From D towards DQG, one inequality at a time: methylphosphine (CH₃PH₂) with C–P at 3.7 Å, (6e, 6o)

The model geometry is Cs, with these bond lengths in Å: C–P 1.86; C–H1, C–H3 1.10; C–H2 1.09; P–H4, P–H5 1.42. Angles: H2–C–P 114°, H1–C–P 109°, H4–P–C 97°. Dihedrals: H2–C–P–H4 −47°, H1–C–P–H4 75°, H3–C–P–H4 −169°. From there C–P is set to 3.7 Å, the pieces moving rigidly. H is the Coulomb Hamiltonian of 6 electrons in the 6 natural orbitals of a ¹A′ CASSCF/cc-pVDZ solution, with 10 inner orbitals (8 a′, 2 a″) kept full. This finite model is defined by its integrals in double precision, and its lower bounds say nothing about the continuum.

Orbitals (Cs labels; main atomic weights):
1 (a′): σ(C–H1, C–H3); H1/H3 1s 44%, C 2p 28%
2 (a″): σ(C–H1, C–H3); C 2p 55%, H1/H3 1s 44%
3 (a′): σ(C–P); P 3p 51%, C 2p 42%
4 (a′): σ*(C–P); P 3p 49%, C 2p 44%
5 (a″): σ*(C–H1, C–H3); H1/H3 1s 54%, C 2p 41%
6 (a′): σ*(C–H1, C–H3); H1/H3 1s 52%, C 2s 23%

The determinant Φ with occupations |222000⟩ lies at −381.3002 hartree. E is H's lowest singlet eigenvalue, in millihartree (mEh) from there, and −E will be called the correlation energy. Starting from the D lower bound, how much does each short violated inequality of type Q or G buy?

Energy bounds are rounded outwards (lower ones down, upper ones up). The gaps and percentages that follow come from the printed numbers.

⟨H⟩ is linear in the one- and two-electron density matrices (the moments), so its minimum under conditions that every state obeys is a lower bound, here certified in interval arithmetic. The minimizing moments are called the optimum. With annihilators a, occupations n = a†a and their total N, ⟨B†B⟩ ≥ 0 for any linear combination B of monomials aa (D), a†a† (Q) or a†a (G). The moments are spin-invariant, and obey the sum rules ⟨X(N − 6)⟩ = ⟨XS_z⟩ = 0 for X = 1 or a†a.

Full CI (95 ¹A′ functions) gives a state Ψ with the leading weights |222000⟩ 0.655, |220200⟩ 0.323, |112011⟩ 0.0051, |202020⟩ 0.0032, |110211⟩ 0.0026, |022002⟩ 0.0023 and occupations 1.982, 1.977, 1.338, 0.663, 0.021, 0.020. Ψ proves E ≤ −157.08 and is numerically exact, so a lower bound's gap to that is its own slack. D gives E ≥ −1674.7, a gap of 966% of the correlation energy, and DQG gives E ≥ −162.53 (3.5%, in 0.1 s). Each step below finds a few monomials that expose a violation in the last optimum, imposes the condition on all their combinations (a small block of its matrix), and minimizes again. Progress is given as a share of the way from D to DQG. Moments are uncertified, and those of the D optimum include the occupations 2.873, 2.940, 0.026, 0.018, 0.054, 0.089.

Step 1. The optimum violates G on orbitals 1, 2 [σ(C–H1, C–H3)]. Take B₁ = a†₁↑a₂↓ and B₂ = a†₂↑a₁↓.
rounded mean of | Ψ | D
B₁†B₁ = (1−n₁↑)n₂↓ = n₂↓ − n₁↑n₂↓ | 0.005 | 0.042
B₂†B₂ = n₁↓(1−n₂↑) = n₁↓ − n₁↓n₂↑ | 0.008 | 0.008
B₁†B₂ = a†₂↓a₁↑a†₂↑a₁↓ = −a†₂↑a†₂↓a₁↓a₁↑ | −0.004 | 2.857
In the last column the cross term's size exceeds the Cauchy–Schwarz limit √(0.042×0.008) = 0.018. For B = B₁ − B₂, ⟨B†B⟩ = 0.042 + 0.008 − 2×2.857 = −5.664, against 0.021 in Ψ. Then E ≥ −1285.3, up by 389.4, and 26% of the way.

Step 2. The optimum violates Q on orbital 1 [σ(C–H1, C–H3)]. For B = a†₁↑a†₁↓, B†B = (1−n₁↑)(1−n₁↓) = 1 − n₁↑ − n₁↓ + n₁↑n₁↓ has the mean 0.004 in Ψ, but −1.562 in that optimum. Then E ≥ −1132.0, up by 153.3, and 36% of the way.

Step 3. The optimum violates G on orbitals 1 [σ(C–H1, C–H3)] and 3 [σ(C–P)]. For B = a†₁↑a₃↓, B†B = (1−n₁↑)n₃↓ = n₃↓ − n₁↑n₃↓ has the mean 0.006 in Ψ, but −0.540 in that optimum. Then E ≥ −1054.5, up by 77.5, and 41% of the way.

Step 4. The optimum violates G on orbitals 1 [σ(C–H1, C–H3)] and 4 [σ*(C–P)]. For B = a†₁↑a₄↓, B†B = (1−n₁↑)n₄↓ = n₄↓ − n₁↑n₄↓ has the mean 0.003 in Ψ, but −0.712 in that optimum. Then E ≥ −1028.1, up by 26.4, and 43% of the way.

Step 5. The optimum violates G on orbital 1 [σ(C–H1, C–H3)]. For B = a†₁↑a₁↓, B†B = (1−n₁↑)n₁↓ = n₁↓ − n₁↑n₁↓ has the mean 0.005 in Ψ, but −1.191 in that optimum. Then E ≥ −937.5, up by 90.6, and 49% of the way.

Step 6. The optimum violates G on orbitals 2 [σ(C–H1, C–H3)] and 3 [σ(C–P)]. For B = a†₂↑a₃↓, B†B = (1−n₂↑)n₃↓ = n₃↓ − n₂↑n₃↓ has the mean 0.007 in Ψ, but −0.639 in that optimum. Then E ≥ −875.1, up by 62.4, and 53% of the way.

Step 7. The optimum violates G on orbitals 2 [σ(C–H1, C–H3)], 3 [σ(C–P)] and 4 [σ*(C–P)]. Take B₁ = a†₃↑a₂↓ and B₂ = a†₄↑a₂↓.
rounded mean of | Ψ | after step 6
B₁†B₁ = n₂↓(1−n₃↑) = n₂↓ − n₂↓n₃↑ | 0.327 | 0.193
B₂†B₂ = n₂↓(1−n₄↑) = n₂↓ − n₂↓n₄↑ | 0.661 | −0.207
B₁†B₂ = −n₂↓a†₄↑a₃↑ | 0.000 | −0.729
The last column's −0.207 for B₂ is already impossible, and the cross term makes it worse. For B = B₁ + B₂, ⟨B†B⟩ = 0.193 − 0.207 − 2×0.729 = −1.472, against 0.988 in Ψ. Then E ≥ −841.1, up by 34.0, and 55% of the way.

Step 8. The optimum violates G on orbitals 1, 2 [σ(C–H1, C–H3)]. Take B₁ = a†₁↑a₂↑ and B₂ = a†₁↓a₂↓.
rounded mean of | Ψ | after step 7
B₁†B₁ = (1−n₁↑)n₂↑ = n₂↑ − n₁↑n₂↑ | 0.009 | −0.232
B₂†B₂ = (1−n₁↓)n₂↓ = n₂↓ − n₁↓n₂↓ | 0.009 | −0.232
B₁†B₂ = a†₂↑a₁↑a†₁↓a₂↓ = −a†₁↓a†₂↑a₂↓a₁↑ | 0.004 | −0.615
The last column's −0.232 for B₁ is already impossible, and the cross term makes it worse. For B = B₁ + B₂, ⟨B†B⟩ = −0.232 − 0.232 − 2×0.615 = −1.694, against 0.026 in Ψ. Then E ≥ −787.5, up by 53.6, and 59% of the way.

Step 9. The optimum violates G on orbitals 1 [σ(C–H1, C–H3)] and 3 [σ(C–P)]. Take B₁ = a†₃↑a₁↓ and B₂ = a†₁↑a₁↓.
rounded mean of | Ψ | after step 8
B₁†B₁ = n₁↓(1−n₃↑) = n₁↓ − n₁↓n₃↑ | 0.328 | 0.089
B₂†B₂ = (1−n₁↑)n₁↓ = n₁↓ − n₁↑n₁↓ | 0.005 | 0.000
B₁†B₂ = −n₁↓a†₁↑a₃↑ | 0.000 | −0.599
In the last column B₂ has a mean square of about zero, which by Cauchy–Schwarz leaves no room for such a cross term. For B = B₁ + B₂, ⟨B†B⟩ = 0.089 + 0.000 − 2×0.599 = −1.109, against 0.333 in Ψ. Then E ≥ −782.2, up by 5.3, and 59% of the way.

Step 10. The optimum violates G on orbitals 1 [σ(C–H1, C–H3)] and 3 [σ(C–P)]. Take B₁ = a†₃↑a₁↓ and B₂ = a†₁↑a₃↓.
rounded mean of | Ψ | after step 9
B₁†B₁ = n₁↓(1−n₃↑) = n₁↓ − n₁↓n₃↑ | 0.328 | 0.095
B₂†B₂ = (1−n₁↑)n₃↓ = n₃↓ − n₁↑n₃↓ | 0.006 | 0.000
B₁†B₂ = a†₁↓a₃↑a†₁↑a₃↓ = −a†₁↑a†₁↓a₃↓a₃↑ | −0.003 | 0.527
In the last column B₂ has a mean square of about zero, which by Cauchy–Schwarz leaves no room for such a cross term. For B = B₁ − B₂, ⟨B†B⟩ = 0.095 + 0.000 − 2×0.527 = −0.959, against 0.340 in Ψ. Then E ≥ −778.1, up by 4.1, and 59% of the way.

Some later steps, taken in the same way:
step | type | the block's lowest eigenvalue | E ≥ | of the way | gap over −E
15 | Q | −0.21 | −641.1 | 68% | 308%
20 | Q | −0.21 | −618.4 | 70% | 294%
30 | Q | −0.090 | −533.2 | 75% | 239%
40 | Q | −0.091 | −453.9 | 81% | 189%

At step 10, withdrawing the block of step 1, 2, 3, 4, 5, 6, 7, 8, 9 or 10 would cost 103.6, under 0.1, under 0.1, 103.9, under 0.1, 17.7, 90.0, 54.4, 6.2 or 4.1 mEh. After step 40, the whole matrices still have an eigenvalue of −0.47 in Q and −1.2 in G.